Temple's bound for H₆⁵⁺ as a piece of the body-centred cubic lattice

Nuclei 1–6, each of charge 1, are fixed at (0,1,1), (1,0,2), (2,1,1), (2,3,1), (3,0,0) and (3,2,2), in units of 2.5/√3. An electron in ℝ³, at distances r₁, …, r₆ from them, has H = −½Δ − 1/r₁ − … − 1/r₆ in atomic units. We enclose its ground energy E from a trial function's mean ⟨H⟩ and variance σ².

Bounds are rounded outwards (lower ones down, upper ones up), and gaps come from the printed numbers. Each basis's ⟨H⟩ and Eckart's numerator are rounded up, and ρ and Eckart's denominator down.

The point group Cs makes the sites within {1,4} and {2,6} equivalent. The distances, which the sums use unrounded, are
site | to 1 | to 2 | to 3 | to 4 | to 5 | to 6 | others' charge/distance, summed | ⟨H⟩ in its 1s orbital
1 | 0 | 2.5 | 2.89 | 4.08 | 4.79 | 4.79 | 1.41 | −1.90
2 | 2.5 | 0 | 2.5 | 4.79 | 4.08 | 4.08 | 1.50 | −1.98
3 | 2.89 | 2.5 | 0 | 2.89 | 2.5 | 2.5 | 1.89 | −2.36
5 | 4.79 | 4.08 | 2.5 | 4.79 | 0 | 4.08 | 1.31 | −1.80

The ground state has no node, so the group leaves it unchanged, and all trial functions below are invariant too. If ρ is at most the next level of that symmetry, then ⟨(H−E)(H−ρ)⟩ ≥ 0, so E ≥ ⟨H⟩ − σ²/(ρ − ⟨H⟩) once ⟨H⟩ < ρ. Birman–Schwinger with N Sturmian shells on each of the 6 sites and a bounded tail certifies these floors under the first three such levels:
N | lowest | second | third | time
2 | −3.61 | −3.57 | −3.55 | 40 ms
4 | −2.51 | −2.19 | −2.11 | 70 ms
6 | −2.45 | −1.99 | −1.87 | 0.2 s
8 | −2.43 | −1.96 | −1.84 | 1.0 s
10 | −2.425 | −1.948 | −1.824 | 4.4 s
So take ρ = −1.95.

As a first trial function u, add up
2e^(−rᵢ²) for i = 1,4;
3e^(−rᵢ²) for i = 2,6;
4e^(−0.12r₃²) + 10e^(−r₃²);
−e^(−0.12r₅²) + e^(−r₅²).
With T = −½Δ and V = T − H, normalized u has ⟨T⟩ = 0.455, ⟨V⟩ = 2.796, ‖Tu‖² = 0.771, 2⟨Tu,Vu⟩ = 3.610 and ⟨V²⟩ = 8.768. So ⟨H⟩ is in [−2.341, −2.340] and σ² = ‖Hu‖² − ⟨H⟩² ≈ 0.771 − 3.610 + 8.768 − 5.479, from unrounded integrals, is at most 0.450, which gives E ≥ −2.341 − 0.450/0.39 ≥ −3.50.

Now give each site Gaussians with exponents 0.025×2.5ʲ, j = 0–31 for s, 1–10 for p, 1–6 for d and 2–4 for f, and keep their combinations of that symmetry; the interval integrals take 22 s. Temple uses the Ritz vector, and Lehmann's bound is Temple's maximized over the basis, which grows in j or in angular momentum, whichever gives the smaller σ². The split is the percentage of σ² within 0.12 of a site, from 0.12 to 1.2, and beyond 1.2 (uncertified).
basis | size | ⟨H⟩ | σ² ≤ | split | Temple | Lehmann | its gap/(−E)
s, j≤3 | 16 | −2.358 | 0.362 | 38/53/9 | −3.25 | −3.14 | 32%
s, j≤6 | 28 | −2.406 | 0.241 | 80/16/4 | −2.94 | −2.84 | 18%
s, j≤10 | 44 | −2.408 | 0.0657 | 67/18/15 | −2.56 | −2.54 | 5.5%
s, j≤15 | 64 | −2.4084 | 0.0264 | 19/45/36 | −2.466 | −2.453 | 1.8%
sp, j≤15 | 164 | −2.4190 | 0.00713 | 62/18/20 | −2.435 | −2.434 | 0.62%
sp, j≤20 | 184 | −2.41909 | 0.00318 | 16/39/45 | −2.4259 | −2.4253 | 0.26%
spd, j≤20 | 280 | −2.41984 | 0.000770 | 60/23/17 | −2.4215 | −2.4213 | 0.060%
spd, j≤25 | 300 | −2.419848 | 0.000376 | 18/47/35 | −2.42065 | −2.42046 | 0.025%
spdf, j≤25 | 366 | −2.419885 | 7.01×10⁻⁵ | 70/16/14 | −2.42004 | −2.42002 | 0.0056%
spdf, j≤31 | 390 | −2.4198855 | 2.73×10⁻⁵ | 23/41/36 | −2.419944 | −2.419926 | 0.0017%
In the last row Temple's bound is 2.73×10⁻⁵/0.470 ≈ 5.8×10⁻⁵ under ⟨H⟩, and beats the Sturmian floor −2.425.

Raising the top exponent from 6.1 to 238 divides σ² by 3.7 and lifts Temple's bound by 0.38, while the unrounded ⟨H⟩ moves by 0.002. A missing cusp costs variance in proportion to (charge × ψ)² at the site. The best ψ has |ψ| = 0.11 at {1,4}, |ψ| = 0.16 at {2,6}, |ψ| = 0.54 at {3} and |ψ| = 0.085 at {5}, which, counting every site, predicts shares of 6%, 14%, 78% and 2%; within 0.12 of the sites, the row s, j≤6 has 6%, 13%, 79% and 2%.

Leaving out some of the 390 functions moves the two unrounded bounds as follows:
left out | ⟨H⟩ rises by | Lehmann falls by
j>10 | 6.6×10⁻⁶ | 0.081
exponents up to 0.0625 | 1.6×10⁻⁷ | 1.3×10⁻⁶
p | 0.00067 | 0.0054
d | 0.00037 | 0.0026
f | 3.7×10⁻⁵ | 0.00044
those on {1,4} | 0.0037 | 0.0028
those on {2,6} | 0.0070 | 0.0099
those on {3} | 0.044 | 0.059
those on {5} | 0.0010 | 0.0011

The second level's floor from N = 2, −3.57, is under E itself and can't serve as ρ. With ρ = −2.19 from N = 4, Temple's last gap would be 0.00012 in place of 5.8×10⁻⁵. Ignoring symmetry, ρ couldn't exceed the first excited level, about −2.060 (uncertified), which would widen the gap at least 1.3-fold. Lehmann's method with two levels under ρ = −1.83 gives E ≥ −2.419918. Its floor for the second level of this symmetry, with the second Ritz value, puts that level in [−1.93903, −1.93880], which is [0.48085, 0.48112] above E. By Eckart's inequality, at most (⟨H⟩ − E)/(ρ − E) ≤ 3.3×10⁻⁵/0.469 ≤ 7.1×10⁻⁵ of the last Ritz vector's squared norm lies outside the true state. Altogether −2.419918 ≤ E ≤ −2.4198855.